Lower bounds from smaller clusters, for charges (+5, −1, −1, −1, −2) of masses (∞, 2, 1.5, 1, 1) in a plane

Five point charges move in a continuous plane, with H = Σ pᵢ²/2mᵢ + Σᵢ<ⱼ qᵢqⱼ/rᵢⱼ and ħ = 1. Particles 1 to 5 have charges +5, −1, −1, −1, −2 and masses ∞, 2, 1.5, 1, 1. E is the bottom of the spectrum. Labels such as 12 name groups of particles. Bound E by splitting H.

Bounds are rounded outwards (lower ones down, upper ones up). Gaps, and percentages of them, come from the printed numbers.

If H is split into pieces, E is at least the sum of their ground energies. An attraction −g/r with kinetic energy νk²/2, where the momentum k is conjugate to the separation, has the ground energy −2g²/ν. An isolated pair has ν = 1/mᵢ + 1/mⱼ:
attracting pairs | g | ν | energy alone
12 | 5 | 0.5 | −100
13 | 5 | 2/3 | −75
14 | 5 | 1 | −50
15 | 10 | 1 | −200

Drop the repulsions (23, 24, 25, 34, 35, 45) and divide each particle's kinetic energy equally among its attractions. Rounded down, the pairs get ν₁₂ = 0.5; ν₁₃ = 2/3; ν₁₄ = ν₁₅ = 1, so E ≥ −2[25/0.5 + 25/(2/3) + 25/1 + 100/1] = −425.00. Letting each k mix in the other particles' momenta was found to gain under 2%.

A triple can also keep part of a repulsion. Each takes a positive part of the kinetic form, which fixes its three ν (rounded here, with their shares of the isolated values; the rest of each is spent in triples that lack that pair). Its energy is at least inf (hφ)/φ for its Hamiltonian h and any φ > 0 (Barta). Here log φ is a polynomial of 255 terms in compactified distances, and Bernstein expansions verify the infimum. With optimized shares:
123: potential −1.35/r₁₂ − 1.4/r₁₃ + 1/r₂₃, with ν₁₂ = 0.1424 (28%), ν₁₃ = 0.1855 (28%), ν₂₃ = 0.2863 (25%). Its pair 12 alone would have −25.60, and the triple is above −30.809.
124: potential −0.75/r₁₂ − 1.35/r₁₄ + 1/r₂₄, with ν₁₂ = 0.08258 (17%), ν₁₄ = 0.27740 (28%), ν₂₄ = 0.31670 (21%). Its pair 12 alone would have −13.62, and the triple is above −15.696.
125: potential −2.9/r₁₂ − 4.8/r₁₅ + 2/r₂₅, with ν₁₂ = 0.2743 (55%), ν₁₅ = 0.4734 (47%), ν₂₅ = 0.6990 (47%). Its pair 15 alone would have −97.34, and the triple is above −117.247.
134: potential −0.8/r₁₃ − 1.2/r₁₄ + 1/r₃₄, with ν₁₃ = 0.1249 (19%), ν₁₄ = 0.2747 (27%), ν₃₄ = 0.3465 (21%). Its pair 14 alone would have −10.48, and the triple is above −11.685.
135: potential −2.8/r₁₃ − 3.2/r₁₅ + 2/r₃₅, with ν₁₃ = 0.3545 (53%), ν₁₅ = 0.3194 (32%), ν₃₅ = 0.6058 (36%). Its pair 15 alone would have −64.12, and the triple is above −74.620.
145: potential −2.45/r₁₄ − 2/r₁₅ + 2/r₄₅, with ν₁₄ = 0.4450 (45%), ν₁₅ = 0.2070 (21%), ν₄₅ = 0.5717 (29%). Its pair 15 alone would have −38.65, and the triple is above −41.384.
So E ≥ −30.809 − 15.696 − 117.247 − 11.685 − 74.620 − 41.384 ≥ −291.45.

From above, 300 correlated Gaussians give E ≤ −285.52, in ball arithmetic. Relative to that energy:
pieces | E ≥ | gap | seconds
pairs, equal shares | −425.00 | 49% | –
triples | −291.45 | 2.1% | 240
Thus −291.45 ≤ E ≤ −285.52, from the row for triples. Triples close 96% of the gap that pairs leave.

The rest is uncertified. The triples' own trial energies add up to −289.24, so up to about 37% of their gap comes from bounding them, and the rest from the splitting. With the repulsions dropped, the best triples would give about −425. In the Gaussian state the repulsion is 13.6 (23), 7.44 (24), 37.2 (25), 6.48 (34), 28.2 (35) and 15.2 (45), or 78% of the pairs' gap of 139.48. Each triple's mean in that state exceeds its bound. The last column is the loss, relative to |E|, of the best splitting without that triple and its copies.
triple | mean | excess, over all copies | loss without it
123 | −29.935 | 0.874 | 4.8%
124 | −15.089 | 0.607 | 2.9%
125 | −115.763 | 1.484 | 14%
134 | −11.026 | 0.659 | 2.4%
135 | −73.259 | 1.361 | 11%
145 | −40.452 | 0.932 | 6.9%

The relaxations' optimal ⟨1/r⟩, beside the Gaussian state's:
pairs | coupling | triples' optimum | Gaussians
12 | −5 | 33 | 32.9
13 | −5 | 21 | 21.0
14 | −5 | 10 | 9.27
15 | −10 | 36 | 36.3
23 | +1 | 12 | 13.6
24 | +1 | 7.1 | 7.44
25 | +2 | 18 | 18.6
34 | +1 | 5.9 | 6.48
35 | +2 | 13 | 14.1
45 | +2 | 7.4 | 7.58